Binary alloy on the flattened diamond lattice, with V₁, V₂ and W

The infinite flattened diamond lattice has sites (0,0,0), (1,1,1), repeated with periods (0,0,4), (2,0,2) and (0,2,2), with metric R² = 7x² + 7y² + z². Each site has an occupation n = 0 or 1, and H = Σ V nᵢnⱼ + Σ W nᵢnⱼnₖ, counting each pair once, with couplings labelled by symmetry class. A solute atom has n = 1, and a host atom n = 0. W acts on every image of the triangle (0,0,0), (1,1,1), (0,0,4) (4 per site).

class | R² | example | pairs per site
1 | 15 | (0,0,0) to (1,1,1) | 2
2 | 16 | (0,0,0) to (0,0,4) | 1

Bound the least energy per site E₀ at each concentration θ from 0 to 1, for (V₁, V₂, W) = (3, 2, 1), (5, 2, 1) and (8, 1, −1).

With spatial averages θ = ⟨n⟩, P = ⟨nᵢnⱼ⟩ and T = ⟨nᵢnⱼnₖ⟩, the energy per site is E = 2V₁P₁ + V₂P₂ + 4WT. An inequality that holds in every state of a small cluster can be averaged over all the cluster's symmetry images. That makes it a linear constraint on these moments in any configuration, periodic or not. Below, a, b, c, … are the values on a cluster's sites, in order, and brackets give the classes of their pairs. Coexisting domains of two structures attain the chord between their points (θ, E). Kanamori's method proves a chord to be E₀ by writing E minus the chord as a sum of nonnegative terms.

For (3, 2, 1), E = 6P₁ + 2P₂ + 4T. A search of periodic cells suggests these structures, with moments (θ, P₁, P₂, T):
I: the pure host; (0, 0, 0, 0); E = 0
II: solute atoms only where z ≡ 0, 2 mod 5 (10-site cell, space group I4₁/amd); (2/5, 0, 0, 0); E = 0
III: solute atoms only where x + y − z ≡ 0, 5 mod 8 (4-site cell, space group C2/m); (1/2, 1/8, 0, 0); E = 3/4
IV: host atoms only where z ≡ 0, 2 mod 5 (10-site cell, space group I4₁/amd); (3/5, 1/5, 1/5, 0); E = 8/5
V: host atoms only where z ≡ 0, 2 mod 7 (14-site cell, space group I4₁/amd); (5/7, 3/7, 3/7, 1/7); E = 4
VI: the pure solute; (1, 1, 1, 1); E = 12

Chord I–II is exact, as E = 6P₁ + 2P₂ + 4T ≥ 0.
On the 5-site cluster a (1,−1,3), b (0,0,4), c (0,0,0), d (1,1,1), e (2,0,2) [ab, cd, de, ea in class 1; bc in 2], one of a ≠ b, b ≠ c, c ≠ d, d ≠ e, e ≠ a must fail. Their failure rates obey 4(1 − 2θ + 2P₁) + (1 − 2θ + 2P₂) ≥ 1, or L₁ = 2 − 5θ + 4P₁ + P₂ ≥ 0.
Chord II–III is exact, as E − ((15/2)θ − 3) = (3/2)L₁ + (1/2)P₂ + 4T ≥ 0.
On (0,0,0), (0,0,4) [in class 2], L₂ = ⟨(1−a)(1−b)⟩ = 1 − 2θ + P₂ ≥ 0.
Chord III–IV is exact, as E − ((17/2)θ − 7/2) = (3/2)L₁ + (1/2)L₂ + 4T ≥ 0.
On (0,0,0), (1,1,1) [in class 1], L₃ = ⟨(1−a)(1−b)⟩ = 1 − 2θ + P₁ ≥ 0.
On the 5-site cluster a (0,0,0), b (1,1,1), c (2,0,2), d (0,0,4), e (1,1,5), add these lines, whose means follow the arrows:
  −e − 2d → −3θ
  de − bc → 0, in class 1
  −be → −P₂
  cd − ac → 0, in a further class 4, with R² = 32
  2bce + abd + bde → 4T
Over 2⁵ states the least sum is −2, so L₄ = 2 − 3θ − P₂ + 4T ≥ 0.
Chord IV–V is exact, as E − (21θ − 11) = 3L₂ + 6L₃ + L₄ ≥ 0.
On (0,0,0), (1,1,1), (0,0,4) [ab in 1; ac in 2; abc in T], L₅ = ⟨a(1−b)(1−c)⟩ = θ − P₁ − P₂ + T ≥ 0.
Chord V–VI is exact, as E − (28θ − 16) = 6L₂ + 10L₃ + 4L₅ ≥ 0.

The formation energies E − 12θ are −24/5 (II), −21/4 (III), −28/5 (IV) and −32/7 (V). A linear program at fixed θ also bounds E₀, starting from the range that the one-site moment leaves each term alone (Fréchet's inequalities). The table gives its bound at the θ of II, III, IV and V as larger clusters are admitted, and the worst gap there, relative to the 268/125 by which IV beats a random arrangement with the same θ, which has E = 468/125.

θ | 2/5 | 1/2 | 3/5 | 5/7 | gap
each term alone (Fréchet) | 0 | 0 | 8/5 | 4 | 35%
plus L on ≤ 3 sites | 0 | 0 | 8/5 | 4 | 35%
plus L on ≤ 5 sites | 0 | 3/4 | 8/5 | 4 | 0

For (5, 2, 1), E = 10P₁ + 2P₂ + 4T. The candidates are:
I: θ = 0, E = 0
II: θ = 2/5, E = 0
VII: solute atoms only where x ≡ 1 mod 2 (2-site cell, space group I-4m2); (1/2, 0, 1/2, 0); E = 1
IV: θ = 3/5, E = 12/5
V: θ = 5/7, E = 40/7
VI: θ = 1, E = 16

Chord I–II is exact, as E = 10P₁ + 2P₂ + 4T ≥ 0.
Chord II–VII is exact, as E − (10θ − 4) = 2L₁ + 2P₁ + 4T ≥ 0.
Chord VII–IV is exact, as E − (14θ − 6) = 2L₁ + 2L₃ + 4T ≥ 0.
Chord IV–V is exact, as E − (29θ − 15) = 3L₂ + 10L₃ + L₄ ≥ 0.
Chord V–VI is exact, as E − (36θ − 20) = 6L₂ + 14L₃ + 4L₅ ≥ 0.
The formation energies E − 16θ are −32/5 (II), −7 (VII), −36/5 (IV) and −40/7 (V).

For (8, 1, −1), E = 16P₁ + P₂ − 4T. The candidates are:
I: θ = 0, E = 0
II: θ = 2/5, E = 0
VII: θ = 1/2, E = 1/2
VIII: host atoms only where z ≡ 0 mod 3 (6-site cell, space group I4₁/amd); (2/3, 1/3, 1/3, 1/3); E = 13/3
VI: θ = 1, E = 13

On (0,0,0), (1,1,1), (0,0,4) [ab in class 1; abc in T], L₆ = ⟨ab(1−c)⟩ = P₁ − T ≥ 0.
Chord I–II is exact, as E = 4L₆ + 12P₁ + P₂ ≥ 0.
Chord II–VII is exact, as E − (5θ − 2) = L₁ + 4L₆ + 8P₁ ≥ 0.
On the sites of L₄, add:
  −(a + c + e) − 2b → −5θ
  2bc + ab + de → 4P₁
  be → P₂
  ac − cd → 0, in class 4
  −bde → −T
Over 2⁵ states the least sum is −2, so L₇ = 2 − 5θ + 4P₁ + P₂ − T ≥ 0.
Chord VII–VIII is exact, as E − (23θ − 11) = 9L₃ + 3L₆ + L₇ ≥ 0.
Chord VIII–VI is exact, as E − (26θ − 13) = L₂ + 12L₃ + 4L₆ ≥ 0.
The formation energies E − 13θ are −26/5 (II), −6 (VII) and −13/3 (VIII).

The searches whose results were kept took 0.05 s, with candidate clusters and inequalities already listed.